Order of two Bloch levels at Γ in a tetragonal lattice with space group P4₂nm

A particle in the infinite continuum has H = −∇² + V, with

V = −0.8 C₁ + C₂ + 0.6 C₃
C₁ = cos x cos z + cos y cos z
C₂ = sin x sin y sin z
C₃ = sin 2x sin y + sin x sin 2y

The coordinates are the phases bᵢ·r of the cell's reciprocal basis, so ∇² = ∂x² + ∂y² + 1.5∂z², with energies in units of ħ²b₁²/2m. Reciprocal vectors G = (h, j, l) have integer entries, and |G|² = h² + j² + 1.5l².

At Bloch vector k = (0, 0, 0), sector A is odd under (x, y, z) → (−x + π, y + π, z + π) and (−y, −x, z). Sector B is even under (x + π, −y + π, z + π), and odd under (−x + π, y + π, z + π). Bound their lowest levels, E_A and E_B, and Δ = E_B − E_A.

Bounds are rounded outwards (lower ones down, upper ones up). Percentages, and bounds on Δ for this V, come from the printed numbers.

Term by term V ≥ −(0.8×2 + 1×1 + 0.6×2) = −3.8, and subdividing the cell proves V ≥ v = −2.1.

Sector A has symmetrized waves of kinetic energy 1, 5, 5.5, …, of which 13 are needed.

function | kinetic energy t | mean square
f₁ = cos x − cos y | 1 | 1
f₂ = cos 2x cos y − cos x cos 2y | 5 | 1/2
f₃ = cos 2x cos z − cos 2y cos z | 5.5 | 1/2
f₄ = sin 2x sin y cos z − sin x sin 2y cos z | 6.5 | 1/4
f₅ = sin 2x sin y sin z − sin x sin 2y sin z | 6.5 | 1/4
f₆ = cos x cos 2z − cos y cos 2z | 7 | 1/2
f₇ = cos 3x − cos 3y | 9 | 1
f₈ = sin 3x sin y − sin x sin 3y | 10 | 1/2
f₉ = cos 2x cos y cos 2z − cos x cos 2y cos 2z | 11 | 1/4
f₁₀ = sin 3x sin 2y cos z − sin 2x sin 3y cos z | 14.5 | 1/4
f₁₁ = cos 3x cos 2z − cos 3y cos 2z | 15 | 1/2
f₁₂ = sin 3x sin y sin 2z − sin x sin 3y sin 2z | 16 | 1/4
f₁₃ = sin 4x sin y cos z − sin x sin 4y cos z | 18.5 | 1/4

C₁f₁ = (1/2) f₃
C₂f₁ = (1/2) f₅
C₃f₁ = (1/2) f₈
Vf₁ = −0.4 f₃ + 0.5 f₅ + 0.3 f₈
C₁f₃ = (1/4) f₁ + (1/2) f₂ + (1/4) f₆ + (1/4) f₇ + (1/2) f₉ + (1/4) f₁₁
C₂f₃ = (1/4) f₁₂
C₃f₃ = (1/2) f₄ + (1/2) f₁₀ + (1/2) f₁₃
Vf₃ = −0.2 f₁ − 0.4 f₂ + 0.3 f₄ − 0.2 f₆ − 0.2 f₇ − 0.4 f₉ + 0.3 f₁₀ − 0.2 f₁₁ + 0.25 f₁₂ + 0.3 f₁₃

So f₁ has energy θ = 1, and squared couplings (after normalization) w₃ = 0.4²/2 = 0.08, w₅ = 0.5²/4 = 0.0625 and w₈ = 0.3²/2 = 0.045. Orthogonal to f₁ and f₃, H ≥ t + v ≥ 5 − 2.1 = 2.9. So E = 0.9571 is a lower bound if the Schur complement of H − E on f₁ and f₃ is nonnegative. Each other function lowers that by at most the product of its couplings over t + v − E, which leaves [[a, b], [b, c]], with
a = 0.0429 − 0.0625/3.4429 − 0.045/6.9429 ≥ 0.01826
c = 2.27145 − 0.08/1.9429 − 0.0225/3.4429 − 0.02/3.9429 − 0.04/5.9429 − 0.04/7.9429 − 0.0225/11.4429 − 0.02/11.9429 − 0.015625/12.9429 − 0.0225/15.4429 ≥ 2.20059
b = −0.2
As a > 0 and ac ≥ b², E_A ≥ 0.9571. From above, f₁ + u f₃ has energy (1 − 0.4 u + 2.75 u²)/(1 + 0.5 u²), and u = 0.089 gives E_A ≤ 0.9823.

Sector B starts at t = 1, 2, 2.5, …, of which 18 are needed.

function | t | mean square
g₁ = sin y | 1 | 1/2
g₂ = sin x cos y | 2 | 1/4
g₃ = sin x sin z | 2.5 | 1/4
g₄ = cos x sin y sin z | 3.5 | 1/8
g₅ = cos x sin y cos z | 3.5 | 1/8
g₆ = sin 2x | 4 | 1/2
g₇ = cos 2x sin y | 5 | 1/4
g₈ = sin 2y sin z | 5.5 | 1/4
g₉ = sin 2y cos z | 5.5 | 1/4
g₁₀ = sin x cos 2y sin z | 6.5 | 1/8
g₁₁ = sin y cos 2z | 7 | 1/4
g₁₂ = sin 2x cos 2y | 8 | 1/4
g₁₃ = sin x cos y sin 2z | 8 | 1/8
g₁₄ = cos 2x sin 2y sin z | 9.5 | 1/8
g₁₅ = sin 2x sin 2z | 10 | 1/4
g₁₆ = sin x cos 3y | 10 | 1/4
g₁₇ = cos 2x sin y cos 2z | 11 | 1/8
g₁₈ = cos 3x sin y sin z | 11.5 | 1/8

C₁g₁ = g₅ + (1/2) g₉
C₂g₁ = (1/2) g₃ − (1/2) g₁₀
C₃g₁ = (1/2) g₂ + (1/2) g₆ − (1/2) g₁₂ − (1/2) g₁₆
Vg₁ = 0.3 g₂ + 0.5 g₃ − 0.8 g₅ + 0.3 g₆ − 0.4 g₉ − 0.5 g₁₀ − 0.3 g₁₂ − 0.3 g₁₆
C₁g₃ = (1/2) g₁₃ + (1/4) g₁₅
C₂g₃ = (1/4) g₁ − (1/4) g₇ − (1/4) g₁₁ + (1/4) g₁₇
C₃g₃ = (1/2) g₄ + (1/2) g₈ − (1/2) g₁₄ − (1/2) g₁₈
Vg₃ = 0.25 g₁ + 0.3 g₄ − 0.25 g₇ + 0.3 g₈ − 0.25 g₁₁ − 0.4 g₁₃ − 0.3 g₁₄ − 0.2 g₁₅ + 0.25 g₁₇ − 0.3 g₁₈

Here θ = 1, and w₂ = 0.3²/2 = 0.045, w₃ = 0.5²/2 = 0.125, w₅ = 0.8²/4 = 0.16, w₆ = 0.3² = 0.09, w₉ = 0.4²/2 = 0.08, w₁₀ = 0.5²/4 = 0.0625, w₁₂ = 0.3²/2 = 0.045 and w₁₆ = 0.3²/2 = 0.045. Keeping g₁ and g₃, with E = −0.15 below 2 − 2.1:
a = 1.15 − 0.045/0.05 − 0.16/1.55 − 0.09/2.05 − 0.08/3.55 − 0.0625/4.55 − 0.045/6.05 − 0.045/8.05 ≥ 0.053
c = 1.325 − 0.0225/1.55 − 0.03125/3.05 − 0.045/3.55 − 0.03125/5.05 − 0.04/6.05 − 0.0225/7.55 − 0.02/8.05 − 0.015625/9.05 − 0.0225/9.55 ≥ 1.265
b = 0.25
As a > 0 and ac ≥ b², E_B ≥ −0.15. From above, g₁ + u g₃ has energy (1 + 0.5 u + 1.25 u²)/(1 + 0.5 u²), and u = −0.32 gives E_B ≤ 0.93.

So far −1.1323 ≤ Δ ≤ −0.0271, which already puts B lower. Now let P project on a sector's n functions of least kinetic energy, listed above or not. Ritz's upper bound ignores the rest. Schur's lower bound keeps the couplings to them, but lowers V to −2.1 among them. Aronszajn's lowers W = V + 2.1 ≥ 0 to WP(PWP)⁻¹PW, and also bounds the second level, which Temple's inequality needs.

sector | n | Ritz (upper) | Schur | Aronszajn | Temple | (upper − best lower)/splitting | time
A | 1 | 1.000 | 0.942 | 0.944 | 0.901 | 25% | 4 ms
A | 4 | 0.983 | 0.956 | 0.957 | 0.949 | 11% | 4 ms
A | 9 | 0.9707 | 0.9638 | 0.9639 | 0.9578 | 3.0% | 4 ms
A | 21 | 0.965428 | 0.965371 | 0.965371 | 0.965190 | 0.025% | 5 ms
A | 50 | 0.96537833 | 0.96537770 | 0.96537770 | 0.96537394 | 0.00028% | 11 ms
B | 1 | 1.00 | −0.17 | −0.13 | no bound | 497% | 3 ms
B | 4 | 0.88 | 0.54 | 0.59 | −0.16 | 128% | 3 ms
B | 9 | 0.788 | 0.710 | 0.717 | 0.470 | 31% | 3 ms
B | 20 | 0.747 | 0.735 | 0.736 | 0.661 | 4.8% | 4 ms
B | 47 | 0.73818 | 0.73794 | 0.73794 | 0.73475 | 0.11% | 7 ms
B | 104 | 0.7379716 | 0.7379687 | 0.7379687 | 0.7379015 | 0.0013% | 20 ms

Hence −0.22740963 ≤ Δ ≤ −0.22740610, and B is lower. Among all the levels at this k (uncertified), E_A is band 5 and E_B is shared by bands 3 and 4.

First-order perturbation theory gives Δ = 0, missing the splitting. Second order gives 1 − 0.08/4.5 − 0.0625/5.5 − 0.045/9 ≈ 0.96586 for A, which is provably too high, by about 0.21% of |Δ|. For B it gives 1 − 0.045/1 − 0.125/1.5 − 0.16/2.5 − 0.09/3 − 0.08/4.5 − 0.0625/5.5 − 0.045/7 − 0.045/9 ≈ 0.73710, which is provably too low, by about 0.38% of |Δ|.

By Hellmann–Feynman, ⟨C⟩ is a level's slope in that term's amplitude. Every term has mean 0 in f₁ and g₁. The means in the converged states are uncertified, and the last column is proved.

term | mean in state A | in state B | Δ without the term
C₁ | 0.05 | 0.22 | [−0.159, −0.158]
C₂ | −0.02 | −0.16 | [−0.157, −0.156]
C₃ | −0.02 | −0.30 | [−0.138, −0.137]